Supersymmetric fermions on the complete bipartite graph of 2 + 3 sites

Spinless fermions may not occupy both ends of a bond, and the bonds are 1–3, 1–4, 1–5, 2–3, 2–4, 2–5. Pᵢ projects on the states with all neighbours of i empty, and H = Σᵢ λᵢ²Pᵢ + Σ λᵢλⱼ(Pᵢc†ᵢcⱼPⱼ + h.c.), the second sum over bonds. Find the lowest eigenvalue E₀, and the particle numbers N at which it occurs, for
  (a) λ = (1, 1, 1, 1, 1)
  (b) λ = (2, 2, 1, 1, 1)
  (c) λ = (1, 2, 1, 1, 3)
  (d) λ = (1, 1, 3, 3, 3)

(a) Q = Σ λᵢcᵢPᵢ has Q² = 0 and QQ† + Q†Q = H. So H ≥ 0, and Q pairs every state of positive energy with one of the other parity. Counting configurations by N gives Witten's index 1 − 5 + 4 − 1 = −1, so E₀ = 0. With kets listing the occupied sites, created in ascending order, Q|i⟩ = λᵢ|∅⟩ and
  Q|12⟩ = −|1⟩ + |2⟩; Q|34⟩ = −|3⟩ + |4⟩; Q|35⟩ = −|3⟩ + |5⟩; Q|45⟩ = −|4⟩ + |5⟩
  Q|345⟩ = |34⟩ − |35⟩ + |45⟩
On N = 1 to 3, Q has the ranks 1, 3, 1, whatever the λ, as rescaling each ket by the product of its λᵢ shows. A sector has as many zero-energy states as configurations, minus the ranks of Q into it and out of it. At N = 1 the number of zero-energy states is 5 − 1 − 3 = 1, namely −3|1⟩ − 3|2⟩ + 2|3⟩ + 2|4⟩ + 2|5⟩. On that state Q gives the coefficients −3 − 3 + 2 + 2 + 2 on |∅⟩, and Q† gives 3 − 3 on |12⟩, −2 + 2 on |34⟩, −2 + 2 on |35⟩, −2 + 2 on |45⟩. All these sums vanish. So E₀ = 0, and it occurs only at N = 1.

(b) Now
  Q|12⟩ = −2|1⟩ + 2|2⟩; Q|34⟩ = −|3⟩ + |4⟩; Q|35⟩ = −|3⟩ + |5⟩; Q|45⟩ = −|4⟩ + |5⟩
  Q|345⟩ = |34⟩ − |35⟩ + |45⟩
On N = 1 to 3, Q has the ranks 1, 3, 1. At N = 1 the number of zero-energy states is 5 − 1 − 3 = 1, namely −3|1⟩ − 3|2⟩ + 4|3⟩ + 4|4⟩ + 4|5⟩. On that state Q gives the coefficients −6 − 6 + 4 + 4 + 4 on |∅⟩, and Q† gives 6 − 6 on |12⟩, −4 + 4 on |34⟩, −4 + 4 on |35⟩, −4 + 4 on |45⟩. All these sums vanish. So E₀ = 0, and it occurs only at N = 1.

(c) Now
  Q|12⟩ = −2|1⟩ + |2⟩; Q|34⟩ = −|3⟩ + |4⟩; Q|35⟩ = −3|3⟩ + |5⟩; Q|45⟩ = −3|4⟩ + |5⟩
  Q|345⟩ = 3|34⟩ − |35⟩ + |45⟩
On N = 1 to 3, Q has the ranks 1, 3, 1. At N = 1 the number of zero-energy states is 5 − 1 − 3 = 1, namely −11|1⟩ − 22|2⟩ + 5|3⟩ + 5|4⟩ + 15|5⟩. On that state Q gives the coefficients −11 − 44 + 5 + 5 + 45 on |∅⟩, and Q† gives 22 − 22 on |12⟩, −5 + 5 on |34⟩, −15 + 15 on |35⟩, −15 + 15 on |45⟩. All these sums vanish. So E₀ = 0, and it occurs only at N = 1.

(d) Now
  Q|12⟩ = −|1⟩ + |2⟩; Q|34⟩ = −3|3⟩ + 3|4⟩; Q|35⟩ = −3|3⟩ + 3|5⟩; Q|45⟩ = −3|4⟩ + 3|5⟩
  Q|345⟩ = 3|34⟩ − 3|35⟩ + 3|45⟩
On N = 1 to 3, Q has the ranks 1, 3, 1. At N = 1 the number of zero-energy states is 5 − 1 − 3 = 1, namely −9|1⟩ − 9|2⟩ + 2|3⟩ + 2|4⟩ + 2|5⟩. On that state Q gives the coefficients −9 − 9 + 6 + 6 + 6 on |∅⟩, and Q† gives 9 − 9 on |12⟩, −6 + 6 on |34⟩, −6 + 6 on |35⟩, −6 + 6 on |45⟩. All these sums vanish. So E₀ = 0, and it occurs only at N = 1.